A lower bound worked in full for thioacetone (C₃H₆S) with C2–S at 2.3 Å, (4e, 4o)

The model geometry is C2v, with these bond lengths in Å: C1–C2, C2–C3 1.49; C2–S 1.62; C1–H1, C1–H3, C3–H5, C3–H6 1.09; C1–H2, C3–H4 1.09. Angles: C3–C2–C1 117°, H2–C1–C2 111°, H1–C1–C2 110°. Dihedrals: H1–C1–C2–C3 −59°, C3–C2–C1–H2 180°, S–C2–C1–H2 0°. From there C2–S is set to 2.3 Å, the pieces moving rigidly. H is the Coulomb Hamiltonian of 4 electrons in the 4 natural orbitals of a ¹A₁ CASSCF/6-31G solution, with 18 inner orbitals (9 a₁, 1 a₂, 2 b₁, 6 b₂) kept full.

Orbitals (C2v labels; main atomic weights):
1 (a₁): σ(C2–S); S 3p 51%, C2 2p 36%
2 (b₁): π(C2–S); S 3p 65%, C2 2p 33%
3 (b₁): π*(C2–S); C2 2p 59%, S 3p 35%
4 (a₁): σ*(C2–S); S 3p 48%, C2 2p 32%

With E_pq = Σ_σ a†_pσ a_qσ, and leaving out the constant energy of the nuclei and inner orbitals, H = Σ h_pq E_pq + ½ Σ (pq|rs)(E_pq E_rs − δ_qr E_ps). The integrals below, rounded to whole millihartrees (mEh), define this finite model, whose lower bounds say nothing about the continuum. Those not related to them by permutation symmetry are zero.
h₁₁ = −1558, h₂₂ = −1340, h₃₃ = −1255, h₄₄ = −1305, h₁₄ = −38, h₂₃ = 33
(11|11) = 438, (22|22) = 356, (33|33) = 394, (44|44) = 449, (11|22) = 351, (11|33) = 364, (11|44) = 435, (22|33) = 350, (22|44) = 359, (33|44) = 377
(12|12) = 22, (13|13) = 19, (14|14) = 149, (23|23) = 140, (24|24) = 18, (34|34) = 25
(11|14) = 40, (11|23) = 16, (12|13) = 7, (12|34) = 21, (13|24) = 16, (13|34) = 12, (14|22) = −7, (14|23) = 116, (14|33) = 58, (14|44) = 37, (22|23) = −26, (23|33) = 52, (23|44) = 13, (24|34) = 4

Enclose its lowest singlet energy E by a trial state and a certificate short enough to check.

Energy bounds are rounded outwards (lower ones down, upper ones up), and floors on eigenvalues and the certificate's constant are rounded down. Gaps come from the printed energies.

The determinant Φ with occupations |2200⟩ has E₀ = 2h₁₁ + 2h₂₂ + (11|11) + (22|22) + 4(11|22) − 2(12|12) = −3642. These orthogonal functions have its spin:
E₃₂E₄₁Φ, with squared norm 4 and coupling to Φ −2(13|24) + 4(14|23) = 432
E₃₂²Φ/2, with coupling to Φ (23|23) = 140, lies −2h₂₂ + 2h₃₃ − (22|22) + (33|33) − 4(11|22) + 4(11|33) + 2(12|12) − 2(13|13) = 266 above it
E₄₁²Φ/2, with coupling to Φ (14|14) = 149
E₃₁²E₄₂²Φ/4, with coupling to Φ 0
On Φ and these, H − E₀ has the lower triangle [0; 432, 2668; 140, 422, 266; 149, 422, 0, 557; 0, 432, 149, 140, 823]. The coefficients 1, −0.09, −0.32, −0.19, 0.12 give E ≤ −3642 − 131.5907/1.1853 ≤ −3753.01. Full CI, which is numerically exact, gives E ≤ −3765.262, so the correlation energy E₀ − E is 123.262 mEh.

On 4 electrons, H is a sum over pairs of K = (h + h′)/3 + v, where h and h′ act on the pair's two electrons and v is their repulsion. A singlet has on average 3 singlet and 3 triplet pairs. Each costs at least K's lowest eigenvalue for its spin (the D condition). The normalized pair 11 has 2×(−1558)/3 + 438 = −600.7, and 12 has (−1558 − 1340)/3 + 351 ± 22. Here are K's blocks, as rounded lower triangles, each with a floor on its eigenvalues that was proved by exact elimination.
Singlet 11, 14, 22, 23, 33, 44: [−600.7; 38.7, −370.3; 22.0, 0, −537.3; 9.9, 37.0, −21.2, −375.0; 19.0, 17.0, 140.0, 89.1, −442.7; 149.0, 34.4, 18.0, 5.7, 25.0, −421.0] ≥ −687.5
Singlet 12, 13, 24, 34: [−593.0; 34.0, −554.7; −19.7, 137.0, −504.7; 132.0, 57.3, 28.0, −451.3] ≥ −693.6
Triplet 12, 13, 24, 34: [−637.0; 20.0, −592.7; 19.7, −95.0, −540.7; −100.0, −33.3, 20.0, −501.3] ≥ −701.1
Triplet 14, 23: [−668.3; 5.0, −655.0] ≥ −670.0
So E ≥ −3×693.6 − 3×701.1 = −4184.1, a gap of 340% of the correlation energy.

Holes give the Q condition. The full shell has the Fock elements F₁₁ = −1558 + 438 + 2×351 − 22 + 2×364 − 19 + 2×435 − 149 = 990, F₂₂ = −1340 + 356 + 2×351 − 22 + 2×350 − 140 + 2×359 − 18 = 956, F₃₃ = −1255 + 394 + 2×364 − 19 + 2×350 − 140 + 2×377 − 25 = 1137, F₄₄ = −1305 + 449 + 2×435 − 149 + 2×359 − 18 + 2×377 − 25 = 1294, F₁₄ = 129 and F₂₃ = 106, and the energy tr(h + F) = −1081. Its 4 holes have −F for h and the same repulsion, and form 3 singlet and 3 triplet pairs.
Singlet 11, 14, 22, 23, 33, 44: [−222.0; −4.2, −177.3; 22.0, 0, −281.3; 9.9, 37.0, −86.7, −207.7; 19.0, 17.0, 140.0, 23.6, −364.0; 149.0, −8.5, 18.0, 5.7, 25.0, −413.7] ≥ −499.1
Singlet 12, 13, 24, 34: [−275.7; −12.3, −326.0; −50.0, 137.0, −373.0; 132.0, 27.0, −18.3, −408.3] ≥ −504.0
Triplet 12, 13, 24, 34: [−319.7; −26.3, −364.0; 50.0, −95.0, −409.0; −100.0, −3.0, −26.3, −458.3] ≥ −514.4
Triplet 14, 23: [−475.3; 5.0, −487.7] ≥ −489.5
So E ≥ −1081 − 3×504.0 − 3×514.4 = −4136.2, a gap of 301%.

Subtracting squares first does better. Let γ_pq = ⟨E_pq⟩ and Γ_pq,rs = Σ_στ ⟨a†_pσ a†_qτ a_sτ a_rσ⟩ = Γ_qp,sr = Γ_rs,pq in a real state, so that ⟨H⟩ = Σ h_pq γ_pq + ½ Σ (pr|qs) Γ_pq,rs. ‖B‖² is ⟨B†B⟩ summed over any spin components, P†_pq = a†_p↑a†_q↓ + a†_q↑a†_p↓ (one term if p = q), and σ_pq = a†_p σ a_q with Pauli's matrices.
s₁ = ‖E₁₄ + 0.76E₂₃ + 0.56E₃₂ + 0.35E₄₁‖² = 0.1225γ₁₁ + 0.3136γ₂₂ + 0.5776γ₃₃ + γ₄₄ + 1.1225Γ₁₄,₄₁ + 0.8912Γ₂₃,₃₂ + 0.7Γ₁₁,₄₄ + 1.652Γ₁₂,₄₃ + 1.912Γ₁₃,₄₂ + 0.8512Γ₂₂,₃₃
s₂ = ‖E₁₄ − 0.57E₂₂ + 0.4E₁₁ + 0.33E₄₁‖² = 0.2689γ₁₁ + 0.3249γ₂₂ + γ₄₄ + 0.8γ₁₄ + 0.16Γ₁₁,₁₁ − 0.456Γ₁₂,₁₂ + 1.1089Γ₁₄,₄₁ + 0.3249Γ₂₂,₂₂ + 1.064Γ₁₁,₁₄ + 0.66Γ₁₁,₄₄ − 1.5162Γ₁₂,₄₂
s₃ = ‖σ₄₄ − 0.94σ₁₄ + 0.83σ₁₁ + 0.19σ₄₁‖² = 2.175γ₁₁ + 5.6508γ₄₄ − 3.5412γ₁₄ − 2.0667Γ₁₁,₁₁ − 3.4994Γ₁₄,₁₄ − 4.2397Γ₁₄,₄₁ − 3Γ₄₄,₄₄ + 3.735Γ₁₁,₁₄ + 1.0716Γ₁₁,₄₄ + 4.5Γ₁₄,₄₄
s₄ = ‖P†₂₂ − 0.47P†₂₃ + 0.37P†₃₃‖² = 1.5787 − 1.2209γ₂₂ − 0.3578γ₃₃ + 1.2878γ₂₃ + 0.5Γ₂₂,₂₂ + 0.2209Γ₂₃,₂₃ + 0.2209Γ₂₃,₃₂ + 0.06845Γ₃₃,₃₃ − 0.94Γ₂₂,₂₃ + 0.37Γ₂₂,₃₃ − 0.3478Γ₂₃,₃₃
s₅ = ‖E₁₄ + 0.42E₃₃ + 0.28E₃₂ + 0.26E₄₁‖² = 0.0676γ₁₁ + 0.0784γ₂₂ + 0.1764γ₃₃ + γ₄₄ + 0.2352γ₂₃ + 1.0676Γ₁₄,₄₁ + 0.0784Γ₂₃,₃₂ + 0.1764Γ₃₃,₃₃ + 0.52Γ₁₁,₄₄ + 0.56Γ₁₂,₄₃ + 0.1456Γ₁₃,₄₂ + 1.0584Γ₁₃,₄₃ + 0.2352Γ₂₃,₃₃
s₆ = ‖P†₁₁ + 0.63P†₂₂ + 0.26P†₃₃ + 0.26P†₄₄‖² = 1.5321 − γ₁₁ − 0.3969γ₂₂ − 0.0676γ₃₃ − 0.0676γ₄₄ + 0.5Γ₁₁,₁₁ + 0.19845Γ₂₂,₂₂ + 0.0338Γ₃₃,₃₃ + 0.0338Γ₄₄,₄₄ + 0.63Γ₁₁,₂₂ + 0.26Γ₁₁,₃₃ + 0.26Γ₁₁,₄₄ + 0.1638Γ₂₂,₃₃ + 0.1638Γ₂₂,₄₄ + 0.0676Γ₃₃,₄₄
s₇ = ‖P†₁₂ + 0.46P†₁₃ + 0.34P†₃₄‖² = 2.6544 − 1.2116γ₁₁ − γ₂₂ − 0.3272γ₃₃ − 0.1156γ₄₄ − 0.3128γ₁₄ − 0.92γ₂₃ + Γ₁₂,₁₂ + Γ₁₂,₂₁ + 0.2116Γ₁₃,₁₃ + 0.2116Γ₁₃,₃₁ + 0.1156Γ₃₄,₃₄ + 0.1156Γ₃₄,₄₃ + 0.92Γ₁₂,₁₃ + 0.92Γ₁₂,₃₁ + 0.68Γ₁₂,₃₄ + 0.68Γ₁₂,₄₃ + 0.3128Γ₁₃,₃₄ + 0.3128Γ₁₃,₄₃
s₈ = ‖E₄₄ + 0.94E₁₁ − 0.93E₂₂ − 0.92E₃₃‖² = 0.8836γ₁₁ + 0.8649γ₂₂ + 0.8464γ₃₃ + γ₄₄ + 0.8836Γ₁₁,₁₁ − 1.7484Γ₁₂,₁₂ − 1.7296Γ₁₃,₁₃ + 1.88Γ₁₄,₁₄ + 0.8649Γ₂₂,₂₂ + 1.7112Γ₂₃,₂₃ − 1.86Γ₂₄,₂₄ + 0.8464Γ₃₃,₃₃ − 1.84Γ₃₄,₃₄ + Γ₄₄,₄₄
s₉ = ‖σ₂₂ + 0.63σ₂₃ − 0.63σ₁₄‖² = 3γ₂₂ + 1.1907γ₃₃ + 1.1907γ₄₄ + 3.78γ₂₃ − 0.7938Γ₁₄,₁₄ − 0.3969Γ₁₄,₄₁ − 3Γ₂₂,₂₂ − 0.7938Γ₂₃,₂₃ − 0.3969Γ₂₃,₃₂ + 2.52Γ₁₂,₂₄ + 1.26Γ₁₂,₄₂ + 1.5876Γ₁₃,₂₄ + 0.7938Γ₁₃,₄₂ − 3.78Γ₂₂,₂₃
s₁₀ = ‖P†₁₃ − 0.45P†₁₂ − 0.03P†₃₄‖² = 2.4068 − 1.2025γ₁₁ − 0.2025γ₂₂ − 1.0009γ₃₃ − 0.0009γ₄₄ + 0.06γ₁₄ + 0.9γ₂₃ + 0.2025Γ₁₂,₁₂ + 0.2025Γ₁₂,₂₁ + Γ₁₃,₁₃ + Γ₁₃,₃₁ + 0.0009Γ₃₄,₃₄ + 0.0009Γ₃₄,₄₃ − 0.9Γ₁₂,₁₃ − 0.9Γ₁₂,₃₁ + 0.027Γ₁₂,₃₄ + 0.027Γ₁₂,₄₃ − 0.06Γ₁₃,₃₄ − 0.06Γ₁₃,₄₃

In ⟨H⟩ − 95s₁ − 13s₂ − 14s₃ − 81.3s₄ − 77s₅ − 28s₆ − 22.5s₇ − 11s₈ − 3.8s₉ − 3.8s₁₀, these coefficients change:
constant: −1.5787×81.3 − 1.5321×28 − 2.6544×22.5 − 2.4068×3.8 ≥ −240.12
γ₁₁: −1558 − 0.1225×95 − 0.2689×13 − 2.175×14 − 0.0676×77 + 28 + 1.2116×22.5 − 0.8836×11 + 1.2025×3.8 ≈ −1558.68
γ₂₂: −1340 − 0.3136×95 − 0.3249×13 + 1.2209×81.3 − 0.0784×77 + 0.3969×28 + 22.5 − 0.8649×11 − 3×3.8 + 0.2025×3.8 ≈ −1267.32
γ₃₃: −1255 − 0.5776×95 + 0.3578×81.3 − 0.1764×77 + 0.0676×28 + 0.3272×22.5 − 0.8464×11 − 1.1907×3.8 + 1.0009×3.8 ≈ −1295.14
γ₄₄: −1305 − 95 − 13 − 5.6508×14 − 77 + 0.0676×28 + 0.1156×22.5 − 11 − 1.1907×3.8 + 0.0009×3.8 ≈ −1580.14
γ₁₄: −76 − 0.8×13 + 3.5412×14 + 0.3128×22.5 − 0.06×3.8 ≈ −30.01
γ₂₃: 66 − 1.2878×81.3 − 0.2352×77 + 0.92×22.5 − 3.78×3.8 − 0.9×3.8 ≈ −53.89
Γ₁₁,₁₁: 219 − 0.16×13 + 2.0667×14 − 0.5×28 − 0.8836×11 ≈ 222.13
Γ₁₂,₁₂: 351 + 0.456×13 − 22.5 + 1.7484×11 − 0.2025×3.8 ≈ 352.89
Γ₁₂,₂₁: 22 − 22.5 − 0.2025×3.8 ≈ −1.27
Γ₁₃,₁₃: 364 − 0.2116×22.5 + 1.7296×11 − 3.8 ≈ 374.46
Γ₁₃,₃₁: 19 − 0.2116×22.5 − 3.8 ≈ 10.44
Γ₁₄,₁₄: 435 + 3.4994×14 − 1.88×11 + 0.7938×3.8 ≈ 466.33
Γ₁₄,₄₁: 149 − 1.1225×95 − 1.1089×13 + 4.2397×14 − 1.0676×77 + 0.3969×3.8 ≈ 6.61
Γ₂₂,₂₂: 178 − 0.3249×13 − 0.5×81.3 − 0.19845×28 − 0.8649×11 + 3×3.8 ≈ 129.46
Γ₂₃,₂₃: 350 − 0.2209×81.3 − 1.7112×11 + 0.7938×3.8 ≈ 316.23
Γ₂₃,₃₂: 140 − 0.8912×95 − 0.2209×81.3 − 0.0784×77 + 0.3969×3.8 ≈ 32.85
Γ₂₄,₂₄: 359 + 1.86×11 = 379.46
Γ₃₃,₃₃: 197 − 0.06845×81.3 − 0.1764×77 − 0.0338×28 − 0.8464×11 ≈ 167.6
Γ₃₄,₃₄: 377 − 0.1156×22.5 + 1.84×11 − 0.0009×3.8 ≈ 394.64
Γ₃₄,₄₃: 25 − 0.1156×22.5 − 0.0009×3.8 ≈ 22.4
Γ₄₄,₄₄: 224.5 + 3×14 − 0.0338×28 − 11 ≈ 254.55
Γ₁₁,₁₄: 80 − 1.064×13 − 3.735×14 ≈ 13.88
Γ₁₁,₂₂: 22 − 0.63×28 = 4.36
Γ₁₁,₃₃: 19 − 0.26×28 = 11.72
Γ₁₁,₄₄: 149 − 0.7×95 − 0.66×13 − 1.0716×14 − 0.52×77 − 0.26×28 ≈ 11.6
Γ₁₂,₁₃: 32 − 0.92×22.5 + 0.9×3.8 = 14.72
Γ₁₂,₂₄: −2.52×3.8 ≈ −9.58
Γ₁₂,₃₁: 14 − 0.92×22.5 + 0.9×3.8 = −3.28
Γ₁₂,₃₄: 32 − 0.68×22.5 − 0.027×3.8 ≈ 16.6
Γ₁₂,₄₂: −14 + 1.5162×13 − 1.26×3.8 ≈ 0.92
Γ₁₂,₄₃: 232 − 1.652×95 − 0.56×77 − 0.68×22.5 − 0.027×3.8 ≈ 16.54
Γ₁₃,₂₄: 42 − 1.5876×3.8 ≈ 35.97
Γ₁₃,₃₄: 24 − 0.3128×22.5 + 0.06×3.8 = 17.19
Γ₁₃,₄₂: 232 − 1.912×95 − 0.1456×77 − 0.7938×3.8 ≈ 36.13
Γ₁₃,₄₃: 116 − 1.0584×77 − 0.3128×22.5 + 0.06×3.8 ≈ 27.69
Γ₁₄,₄₄: 74 − 4.5×14 = 11
Γ₂₂,₂₃: −52 + 0.94×81.3 + 3.78×3.8 ≈ 38.79
Γ₂₂,₃₃: 140 − 0.8512×95 − 0.37×81.3 − 0.1638×28 ≈ 24.47
Γ₂₂,₄₄: 18 − 0.1638×28 ≈ 13.41
Γ₂₃,₃₃: 104 + 0.3478×81.3 − 0.2352×77 ≈ 114.17
Γ₃₃,₄₄: 25 − 0.0676×28 ≈ 23.11
Sharing each, unrounded, among its equal moments gives new integrals, and a new K.
Singlet 11, 14, 22, 23, 33, 44: [−594.85; 2.74, −573.34; 4.36, 0, −585.97; 9.90, 37.00, 14.72, −505.07; 11.72, 16.97, 24.47, 68.02, −528.24; 11.60, 0.70, 13.41, 5.66, 23.11, −544.32] ≥ −598.26
Singlet 12, 13, 24, 34: [−590.38; −3.26, −566.37; −9.33, 36.05, −551.69; 16.57, 17.44, 8.02, −541.40] ≥ −598.26
Triplet 12, 13, 24, 34: [−587.84; 0.02, −587.25; −0.25, −0.08, −587.69; 0.03, −0.25, 0.02, −586.19] ≥ −588.03
Triplet 14, 23: [−586.55; 5.00, −570.77] ≥ −588.01
So E ≥ −240.12 − 3×598.26 − 3×588.03 = −3798.99, a gap of 27%, and with the short trial state −3798.99 ≤ E ≤ −3753.01.

What each square buys, with the weights optimized afresh each time:
square | E ≥ with those up to it | E ≥ with all but it
s₁ | −3942.9 | −4091
s₂ | −3925.5 | −3813.9
s₃ | −3903.9 | −3842.3
s₄ | −3870.0 | −3870.2
s₅ | −3848.7 | −3851.3
s₆ | −3829.8 | −3822.6
s₇ | −3823.8 | −3822.0
s₈ | −3808.1 | −3823.0
s₉ | −3799.1 | −3807.7
s₁₀ | −3796.6 | −3799.1

A semidefinite program over all squares of aa, a†a† and a†a (DQG) certifies −3772.06 (a gap of 5.5%, in 0.04 s). Adding T1 and T2′, the sums of two squares of cubic operators whose three-electron terms cancel, gives −3766.843 (a gap of 1.3%, in 0.1 s).